Consistent marginals for a spin-1 Heisenberg strip with three sites, one square and three pentagons per cell

Each cell n ∈ ℤ has spins aₙ, bₙ and cₙ of length 1 (ħ = 1), and

H = Σₙ [aₙ·bₙ + bₙ·cₙ₊₁ + aₙ·cₙ + cₙ·aₙ₊₁ + cₙ·aₙ₊₂].

Bound the ground-state energy per cell, e, by requiring a cluster's density matrix to look translation invariant.

Gaps and percentages come from the printed, rounded numbers, unless stated otherwise.

On the consecutive sites b₁, c₁, a₂, b₂, c₂, a₃ (written b₁…a₃), sharing each term equally among its copies gives

K = a₂·b₂ + b₁·c₂ + a₂·c₂ + (1/2) (c₁·a₂ + c₂·a₃) + c₁·a₃,

whose translates add up to H. The lowest sectors of K begin at −7.1431 for total spin 0 (15 multiplets), −6.746 for 1 (36) and −5.831 for 2 (40). So e ≥ −7.144 (bounds are verified and rounded outwards). Averaged over translations, the true state has the same reduced density matrix (marginal) on b₁c₁a₂ and b₂c₂a₃, and minimizing ⟨K⟩ under that condition raises the bound to −6.036. To see what matters, each row below requires one more operator to have the same mean on all its copies in the cluster. Each was picked for its gain and simplicity, from up to 13 tried at that step.

operator | copies' means in the previous optimal density matrix | e ≥ | part of the full gain so far | lost if only this row is dropped (from unrounded values)
bₙ·cₙ | −0.84, 0.93 | −6.262 | 80% | 18%
bₙ·aₙ₊₁ | 0.31, −0.56 | −6.074 | 97% | 16%
{bₙ·cₙ, cₙ·aₙ₊₁} (anticommutator) | 0.04, 0.41 | −6.053 | 98% | 2%

The multipliers of these conditions add terms that cancel between translates. Rounded, they give the certificate

K′ = a₂·b₂ + b₁·c₂ + a₂·c₂ + 0.5 c₁·a₂ + 0.5 c₂·a₃ + c₁·a₃ − 0.5 b₁·c₁ + 0.5 b₂·c₂ + 0.5 b₁·a₂ − 0.5 b₂·a₃ − 0.1 {b₁·c₁, c₁·a₂} + 0.1 {b₂·c₂, c₂·a₃}.

The lowest sectors of K′ begin at −6.0631 for total spin 0, −6.052 for 1 and −5.538 for 2. So e ≥ −6.064. The last row's −6.053 uses the multipliers before rounding, and the full −6.036 uses all the conditions, in separate certificates.

Matrix-product states of bond dimension χ give e ≤ −4.052 (χ = 2), −4.313 (χ = 4), −4.662 (χ = 8), −4.882 (χ = 16) and −4.937 (χ = 32). The best product state found has −3.922, so the correlation energy is about 1.015. The table's three lower bounds impose no condition, equal means for the terms of H, and equal marginals. The gap from the third to −4.937 is given relative to the correlation energy.

best cluster tried of each length | states | no condition | terms of H | marginals | gap | time
b₁…a₃ | 729 | −7.144 | −7.144 | −6.036 | 108% | 0.2 s
c₁…c₃ | 2187 | −6.259 | −5.873 | −5.434 | 49% | 0.3 s
c₁…a₄ | 6561 | −5.931 | −5.834 | −5.372 | 43% | 4 s

Hence −5.372 ≤ e ≤ −4.937. The lower bound comes from the marginals on c₁…a₄, by a separate certificate that is not printed. On c₁…a₄, operators outside H close 52% of the gap left at −5.834.

uncertified mean | optimum on 6 spins | on 8 | trial state
aₙ·bₙ | −1.513 | −0.945 | −1.105
bₙ·cₙ₊₁ | −1.513 | −1.454 | −1.081
aₙ·cₙ | −0.521 | −0.567 | −0.612
cₙ·aₙ₊₁ | −0.760 | −1.122 | −1.162
cₙ·aₙ₊₂ | −1.727 | −1.284 | −0.976
bₙ·cₙ | −0.027 | −0.261 | −0.068
bₙ·aₙ₊₁ | −0.027 | 0.058 | −0.076
{bₙ·cₙ, cₙ·aₙ₊₁} | 0.155 | 0.444 | 0.059

The optimum has entropy 2.00 bits on b₁…a₃ but 4.43 on b₁c₁a₂, a drop that no translation-invariant state can have. On c₁…a₄ the drop is 1.3 bits.